Is Seidl's plan optimal for two electrons with a softened Coulomb repulsion?

On a continuous line, the unit cells from x = 0 to 5 have constant densities ρ = A 0.7, B 0.7, C 0.3, D 0.2, E 0.1. Pairs at distance d repel with w = 1/√(d² + 20.25). V is the least mean repulsion of any plan, a joint distribution of the 2 positions with density ρ.

Bounds on V are rounded outwards (lower ones down, upper ones up), and percentages come from the printed numbers. Numbers after “at least” are rounded down, and those after “within” up, as is the constant κ.

With ∫xρ = 3.3 and ∫x²ρ ≈ 8.27, the mean d² of a pair is at most 2(8.27 − 10.89/2) = 5.65, which would need a fixed centre of mass. As w is falling and convex in d², V ≥ 0.196.

The running totals of ρ are 0.7, 1.4, 1.7, 1.9, 2. Seidl's plan puts particles where they reach t and t + 1, for t uniform in (0, 1), moving linearly through
t | positions | repulsion, at the unrounded positions
0 | 0, 1.43 | 0.212
0.4 | 0.57, 2 | 0.212
0.7 | 1, 3 | 0.203
0.9 | 1.29, 4 | 0.190
1 | 1.43, 5 | 0.174
Integrating over t gives V ≤ 0.2045759. The plan would be optimal if w were convex in d, but w is concave below d ≈ 3.18. The tangent at d = 5.73 stays under w down to 0, and using it on that stretch makes w convex and gives V ≥ 0.1944207. The two differ because neighbours come within 1.43.

A plan on cell centres becomes a continuous one, with the same distances, when all particles slide together across their cells. This one gives V ≤ 0.2029:
probability | cells | d | repulsion, rounded
0.1 | AB | 1 | 0.2169
0.3 | AC | 2 | 0.2031
0.2 | AD | 3 | 0.1849
0.1 | AE | 4 | 0.1661
0.3 | BB | 0 | 0.2222

For a lower bound, take any plan and round each coordinate up or down at random, independently and without bias, to a mesh of spacing h. That adds a variance of h²/6 on average, so if w″ ≤ κ the repulsion rises by at most κh²/6 for each pair. Here w″ peaks at d² = 30.375, and κ = 0.00223 suffices. Whatever the plan, each cell's weight goes equally to its ends, giving node occupations m. So for any potential u on the nodes, the rounded plan costs at least the mesh bound, Σmu + min(repulsion − Σu), minimized over all their configurations. For h = 1, with an optimal u rounded:
x = 0, 1, 2, 3, 4, 5: m = 0.35, 0.7, 0.5, 0.25, 0.15, 0.05; u = 0.038, 0.0561, 0.0508, 0.037, 0.0182, 0
Rounded down, Σmu is 0.08995 and the minimum is 0.10989, with particles at 0 and 4.

Finer meshes, with upper bounds from sliding plans across cells of side h (the best of which stands for V in gap/V), give
h | nodes | mesh bound | κh²/6, rounded up | V ≥ | V ≤ | gap/V | time
1 | 6 | 0.1998 | 0.0004 | 0.1994 | 0.2029 | 1.7% | 0.01 s
1/2 | 11 | 0.20106 | 0.00010 | 0.20096 | 0.20186 | 0.45% | <0.01 s
1/4 | 21 | 0.201358 | 0.000024 | 0.201334 | 0.201538 | 0.10% | 0.01 s
1/8 | 41 | 0.201412 | 0.000006 | 0.201406 | 0.201459 | 0.026% | 0.02 s
1/16 | 81 | 0.2014312 | 0.0000015 | 0.2014297 | 0.2014427 | 0.0065% | 0.03 s
1/32 | 161 | 0.2014352 | 0.0000004 | 0.2014348 | 0.2014381 | 0.0016% | 0.06 s

In the finest mesh plan, particles can coincide, and the centre of mass has variance 0.10, against 0.46 in Seidl's. A particle's mean distance to its nearest neighbour, by its cell, is (uncertified)
cell | A | B | C | D | E
Seidl's plan | 1.55 | 1.94 | 1.71 | 2.36 | 3.14
mesh plan | 2.49 | 0.51 | 1.88 | 3.36 | 4.09

The best of these bounds are 0.2014348 ≤ V ≤ 0.2014381, so Seidl's plan is too high by at least 1.5%. Changing the range in w = 1/√(d² + s), and taking the better of the mesh h = 1/16 and the bounds from Seidl's plan:
s | V ≥ | V ≤ | Seidl's plan | which is
2.25 | 0.4254663 | 0.4256373 | 0.4256682 | too high by at least 0.0072%
6.25 | 0.3174 | 0.3175 | 0.3211 | too high by at least 1.1%
49 | 0.13628 | 0.13629 | 0.13771 | too high by at least 1.0%
182.25 | 0.073043 | 0.073045 | 0.073315 | too high by at least 0.36%